Moments of a positive wave function for a sextic potential in three dimensions

(a) A particle in three dimensions has H = −∇² + V with V = r⁶ + r⁴ − 10r² (ħ²/2m = 1). E₀ is its lowest energy. Enclose E₀ by the method of Handy and Bessis, with no trial state.
(b) E₀ is its lowest energy with angular momentum ℓ = 1. The rest is as in (a).
(c) E₀ is its lowest energy with angular momentum ℓ = 2. The rest is as in (a).

Bounds are rounded outwards (lower ones down, upper ones up). Gaps and percentages come from the rounded numbers as printed.

(a) The ground state has no node, so work among radial states. Here ∇²ψ = ψ″ + 2ψ′/r, with weight r².

The lowest eigenfunction ψ is positive, so μₙ = (r²ⁿ e^(−r⁴/4 − r²/4), ψ) are moments of a positive measure; set μ₀ = 1. Moving H onto the test function gives Eμₙ = (H(r²ⁿ e^(−r⁴/4 − r²/4)), ψ), which fixes each next moment.

Eμ₀ = 3μ₀/2 − 21μ₁/4 gives μ₁ = (6 − 4E)/21. Now μ₁ ≥ 0, that is E ≤ 1.5.

Eμ₁ = −6μ₀ + 7μ₁/2 − 5μ₂/4 gives μ₂ = (16E² − 80E − 420)/105. By Cauchy–Schwarz, μ₀μ₂ − μ₁² ≥ 0, that is 32E² − 180E − 1125 ≥ 0. Its real zeros are near −3.7500 and 9.38. It is negative on [−3.74, 1.5], so E₀ < −3.74.

Eμ₂ = −20μ₁ + 11μ₂/2 + 11μ₃/4 gives μ₃ = (64E³ − 672E² − 1520E + 11640)/1155. By Cauchy–Schwarz, μ₁μ₃ − μ₂² ≥ 0, that is −128E⁴ + 1360E³ + 2740E² − 31800E − 49725 ≥ 0. Its real zeros are near −4.03334, −1.54, 6.38 and 9.82. It is negative for E ≤ −4.034, so E₀ > −4.034.

So −4.034 ≤ E₀ ≤ −3.740, a gap of 5.5% of the zero-point energy (5.38). Numerically (uncertified) E₀ ≈ −3.9955. On the same scale the lower bound misses it by 0.72%, and the upper bounds 1.500 and −3.740 by 102% and 4.7%.

(b) Writing ψ = rYf(r), with Y a spherical harmonic, makes f a radial function in 5 dimensions, with ∇²f = f″ + 4f′/r and weight r⁴.

The lowest eigenfunction f is positive, so μₙ = (r²ⁿ e^(−r⁴/4 − r²/4), f) are moments of a positive measure; set μ₀ = 1. Moving H onto the test function gives Eμₙ = (H(r²ⁿ e^(−r⁴/4 − r²/4)), f), which fixes each next moment.

Eμ₀ = 5μ₀/2 − 13μ₁/4 gives μ₁ = (10 − 4E)/13. Now μ₁ ≥ 0, that is E ≤ 2.5.

Eμ₁ = −10μ₀ + 9μ₁/2 + 3μ₂/4 gives μ₂ = (−16E² + 112E + 340)/39. By Cauchy–Schwarz, μ₀μ₂ − μ₁² ≥ 0, that is −32E² + 212E + 515 ≥ 0. Its real zeros are near −1.89004 and 8.52. It is negative for E ≤ −1.891, so E₀ > −1.891.

Eμ₂ = −28μ₁ + 13μ₂/2 + 19μ₃/4 gives μ₃ = (−64E³ + 864E² − 2896E − 5480)/741. By Cauchy–Schwarz, μ₁μ₃ − μ₂² ≥ 0, that is −128E⁴ + 1744E³ + 908E² − 45880E − 73775 ≥ 0. Its real zeros are near −3.61, −1.79194, 8.36 and 10.7. It is negative on [−1.791, 2.5], so E₀ < −1.791.

So −1.891 ≤ E₀ ≤ −1.791, a gap of 1.3% of the height above the bottom of the well (7.56). Numerically (uncertified) E₀ ≈ −1.8145. On the same scale the lower bound misses it by 1.0%, and the upper bounds 2.500 and −1.791 by 57% and 0.31%.

(c) Writing ψ = r²Yf(r), with Y a spherical harmonic, makes f a radial function in 7 dimensions, with ∇²f = f″ + 6f′/r and weight r⁶.

Eμ₀ = 7μ₀/2 − 5μ₁/4 gives μ₁ = (14 − 4E)/5. Now μ₁ ≥ 0, that is E ≤ 3.5.

Eμ₁ = −14μ₀ + 11μ₁/2 + 11μ₂/4 gives μ₂ = (−16E² + 144E − 28)/55. By Cauchy–Schwarz, μ₀μ₂ − μ₁² ≥ 0, that is −32E² + 244E − 287 ≥ 0. Its real zeros are near 1.45318 and 6.17. It is negative for E ≤ 1.453, so E₀ > 1.453.

Eμ₂ = −36μ₁ + 15μ₂/2 + 27μ₃/4 gives μ₃ = (−64E³ + 1056E² − 10768E + 23016)/1485. By Cauchy–Schwarz, μ₁μ₃ − μ₂² ≥ 0, that is −128E⁴ + 2128E³ + 1636E² − 76664E + 110103 ≥ 0. Its real zeros are near −6.01, 1.59138, 5.95 and 15.1. It is negative on [1.592, 3.5], so E₀ < 1.592.

So 1.453 ≤ E₀ ≤ 1.592, a gap of 1.3% of the height above the bottom of the well (10.9). Numerically (uncertified) E₀ ≈ 1.5464. On the same scale the lower bound misses it by 0.86%, and the upper bounds 3.500 and 1.592 by 18% and 0.42%.